A two-electron GaN quantum dot in a magnetic field

Two electrons move in a continuous plane with ħω₀ = 3 meV of parabolic confinement and a perpendicular field of 1 T. GaN is modelled by one band with m* = 0.2, dielectric constant 9.5 and |g*| = 2, taking 1 hartree = 27211.4 meV and μ_B = 0.057884 meV/T as exact. Is the ground state a singlet or a triplet?

Bounds on ε, on energies and on the fields at which levels change order are rounded outwards (lower ones down, upper ones up). Percentages come from the printed bounds.

In meV, ½ħω_c = 0.057884 × 1/0.2 = 0.289420, ħω = √(3² + 0.289420²) = 3.01393, and the effective hartree is 27211.4 × 0.2/9.5² = 60.3023. So the relative motion is p² + r²/4 + λ/r with λ = √(60.3023/3.01393) = 4.47302. If λ/r raises its lowest level of angular momentum m by ε, the energy is 3.01393(2 + m + ε) − 0.289420m, less 2 × 0.057884 × 1 = 0.11577 for the triplets of odd m. Only m ≥ 0 can win.

In the free state, Bazley gives ε ≥ min(λ/⟨r⟩, 2), and first order ε ≤ λ⟨r⟩/(2m + 1). The tangent 1/r ≥ 3/2a − r²/2a³ leaves an oscillator.
m | ⟨r⟩ | Bazley | a | tangent | first order
0 | √(π/2) | 2.000 | 2.2 | 3.0498 + 1(√0.1598 − 1), so 2.449 | 5.607
1 | (3/2)√(π/2) | 2.000 | 2.5 | 2.6838 + 2(√0.4275 − 1), so 1.991 | 2.804
2 | (15/8)√(π/2) | 1.903 | 2.8 | 2.3963 + 3(√0.5925 − 1), so 1.705 | 2.103

Now let f be that state times n powers of r. Rayleigh–Ritz gives upper bounds, and the inner projection λ/r ≥ λ|g⟩⟨g|r|g⟩⁻¹⟨g|, on the functions g = (free Hamiltonian − energy)f, gives lower ones.
m | at λ = 0 | simple bounds | n = 8
0 | 6.028 | [13.408, 22.927] | [15.31502, 15.31503]
1 | 8.637 | [14.664, 17.088] | [15.66966, 15.66967]
2 | 11.477 | [17.212, 17.816] | [17.24818, 17.24819]
The tangent at a = 3.1 puts m = 3 above 18.637 even with the Zeeman term, and rises by about 2.2 for each further m. So the ground state is the m = 0 singlet, with the m = 1 triplet 0.35463 to 0.35465 meV higher. Of the listed m, the simple bounds would leave m = 0 and 1 open.

The first five m have these energies at other fields, where a higher m may lie lower.
B (T) | ħω | λ | m = 0 | m = 1 | m = 2 | m = 3 | m = 4
0 | √(9 + 0²) = 3.000 | 4.483 | [15.259, 15.260] | [16.014, 16.015] | [17.756, 17.757] | [19.969, 19.970] | [22.425, 22.426]
0.25 | √(9 + 0.07236²) = 3.001 | 4.483 | [15.262, 15.263] | [15.916, 15.917] | [17.616, 17.617] | [19.728, 19.729] | [22.142, 22.143]
0.5 | √(9 + 0.1447²) = 3.003 | 4.481 | [15.273, 15.274] | [15.826, 15.827] | [17.485, 17.486] | [19.497, 19.498] | [21.870, 21.871]
1.5 | √(9 + 0.4341²) = 3.031 | 4.460 | [15.384, 15.385] | [15.542, 15.543] | [17.045, 17.046] | [18.676, 18.677] | [20.900, 20.901]
2 | √(9 + 0.5788²) = 3.055 | 4.443 | [15.480, 15.481] | [15.443, 15.444] | [16.877, 16.878] | [18.325, 18.326] | [20.484, 20.485]
3 | √(9 + 0.8683²) = 3.123 | 4.394 | [15.749, 15.750] | [15.331, 15.332] | [16.639, 16.640] | [17.739, 17.740] | [19.784, 19.785]

These selected pairs of levels provably change order:
m | n | between (T) | width/upper end | time
0 and 1 | 2 | not resolved | – | –
0 and 1 | 3 | 1.868 and 1.935 | 3.5% | 0.24 s
0 and 1 | 4 | 1.90559 and 1.90561 | 0.0010% | 0.19 s
1 and 3 | 8 | 9.99219 and 9.99220 | 0.00010% | 0.22 s